Entropy of the two-species Widom–Rowlinson gas on a two-dimensional net with coordination 4, 5, 6 and 7

The infinite net has sites A, B, C and D in each cell (x,y). The bonds are A–A(0,1), A–B, A–C, A–C(0,−1), A–D, A–D(0,−1), B–B(0,1), B–C(−1,0), B–D, B–D(0,−1), C–C(0,1) and their translates, where a bare letter means cell 0. Each site is empty (0, with n = 0) or holds a particle a or b (n = 1). cᵢⱼ is 1 for two particles of different species and otherwise 0. The Boltzmann weight has a factor (1 − cᵢⱼ) for each bond. Z sums these weights on a box of N sites with free boundaries. Bound p = lim (ln Z)/N, the entropy per site.

Bounds are rounded outwards (lower ones down, upper ones up). Gaps and percentages come from the printed numbers.

Give the states 0, a, b independent probabilities (1/2, 1/2, 0) on every site, which breaks no exclusion. No state has an entropy above p, so p ≥ 0.6931.

Order the sites by y, then x, then letter, and write the weight as a product of one factor W per site, which depends on that site and on a few earlier ones, its shield. Summing over the last site turns its W into a number R(shield), and so on backwards, so each site multiplies Z by between min R and max R. Moving a positive factor from some sites in one W to their translates in another leaves p unchanged, and can make R more even. Each site is numbered 0, and its shield 1, 2, … is the first k of its list, but always includes those before the semicolon, with which it interacts.
A: D(0,−1), C(0,−1), A(0,−1); C(−1,0), B(0,−1), D(1,−1), B(1,−1), C(1,−1), A(1,−1)
B: A, C(−1,0), D(0,−1), B(0,−1); C(0,−1), D(−1,0), A(−1,0), D(1,−1), B(1,−1)
C: A, C(0,−1); D(1,−1), B(1,−1), B, C(1,−1), A(1,−1), C(−1,0), D(2,−1)
D: B, A; C, C(−1,0), D(−1,0), A(−1,0), D(1,−1), B(−1,0), B(1,−1)
Shield states are listed up to permuting the species. States that break an exclusion within the shield cannot occur, and are left out.

With nothing moved, only the sites that interact with site 0 matter.
A: With the exclusion already obeyed on 1–3 and 2–3, W = (1 − c₀₁)(1 − c₀₂)(1 − c₀₃), so R(000) = 3, R(ab0) = 1, and otherwise R = 2.
B: With the exclusion already obeyed on 1–3 and 3–4, W = (1 − c₀₁)(1 − c₀₂)(1 − c₀₃)(1 − c₀₄), so R(0000) = 3, R(0a0b) = R(0ab0) = R(0abb) = R(a00b) = R(aa0b) = R(ab00) = R(ab0a) = R(ab0b) = R(aba0) = R(abaa) = 1, and otherwise R = 2.
C: With the exclusion already obeyed on 1–2, W = (1 − c₀₁)(1 − c₀₂), so R(00) = 3, R(0a) = R(a0) = R(aa) = 2.
D: With the exclusion already obeyed on 1–2, W = (1 − c₀₁)(1 − c₀₂), so R(00) = 3, R(0a) = R(a0) = R(aa) = 2.
Hence 1 × 1 × 2 × 2 ≤ e^(4p) ≤ 3 × 3 × 3 × 3, and 0.346 ≤ p ≤ 1.099.

At k = 2, move factors from 3 of A to 0 of A; 2 of A to 0 of C; 2 of C to 0 of C; 2 of D to 0 of A; 1 of D to 0 of B; 2,3 of A to 0,1 of C and 1,2 of D to 0,1 of B.
A: With the exclusion already obeyed on 1–3 and 2–3, W = (1 − c₀₁)(1 − c₀₂)(1 − c₀₃) · (2/3)^(2n₀ − n₂ + n₂n₃ − n₃), so R(000) = 1 + 2×4/9 = 17/9, R(a00) = 1 + 4/9 = 13/9, R(ab0) = 3/2, and otherwise R = 13/6.
B: With the exclusion already obeyed on 1–3 and 3–4, W = (1 − c₀₁)(1 − c₀₂)(1 − c₀₃)(1 − c₀₄) · (2/3)^(n₀ − n₀n₁), so R(0000) = 1 + 2×2/3 = 7/3, R(000a) = R(00a0) = R(00aa) = R(0a00) = R(0a0a) = R(0aa0) = R(0aaa) = 1 + 2/3 = 5/3, R(a000) = R(a00a) = R(a0a0) = R(a0aa) = R(aa00) = R(aa0a) = R(aaa0) = R(aaaa) = 2, and otherwise R = 1.
C: With the exclusion already obeyed on 1–2, W = (1 − c₀₁)(1 − c₀₂) · (2/3)^(n₀ − n₀n₁) · (5/6)^(n₀ − n₂), so R(00) = 1 + 2×5/9 = 19/9, R(0a) = 6/5 + 2/3 = 28/15, R(a0) = 1 + 5/6 = 11/6, R(aa) = 6/5 + 1 = 11/5.
D: With the exclusion already obeyed on 1–2, W = (1 − c₀₁)(1 − c₀₂) · (3/2)^(n₁ − n₁n₂ + n₂), and R = 3 always.
Hence 13/9 × 1 × 11/6 × 3 ≤ e^(4p) ≤ 13/6 × 7/3 × 11/5 × 3, and 0.518 ≤ p ≤ 0.877.

Next, arbitrary moved factors are optimized for each side separately, the lower one by a local search. The upper bound is then the Markov entropy decomposition, which replaces the entropy per site by that of a site given its shield. Gaps are relative to Δ ≈ 0.735, the midpoint of the best bounds.
k | shield states | p ≥ | p ≤ | gap/Δ | time
2 | 43 | 0.707 | 0.793 | 12% | 0.1 s
3 | 55 | 0.712 | 0.781 | 9.4% | 0.2 s
4 | 94 | 0.715 | 0.763 | 6.5% | 0.2 s
5 | 230 | 0.721 | 0.750 | 3.9% | 0.3 s
6 | 621 | 0.724 | 0.747 | 3.1% | 0.7 s
7 | 1,296 | 0.727 | 0.743 | 2.2% | 2 s
8 | 3,432 | 0.729 | 0.741 | 1.6% | 22 s
9 | 7,489 | 0.7304 | 0.7398 | 1.3% | 20 s

The Bethe approximation, 0.7134, lies 2.3% of Δ below the best lower bound. At k = 5, the upper bound is 1.099 with nothing moved, 0.882 with one-site factors, 0.775 with pairs, 0.755 with triples and 0.750 with four-site factors, as with all factors.

The local distribution that attains the k = 9 upper bound has, uncertified, ⟨nᵢ⟩ = 0.439, against 0.500 in the product state. With an added weight w^(nᵢ) for each site, w = 3/4 gives p ≤ 0.6226 and w = 4/3 gives p ≤ 0.8767. As p is convex in ln w, with slope ⟨nᵢ⟩, chords to p ≥ 0.7304 prove 0.37 ≤ ⟨nᵢ⟩ ≤ 0.51, averaged over sites.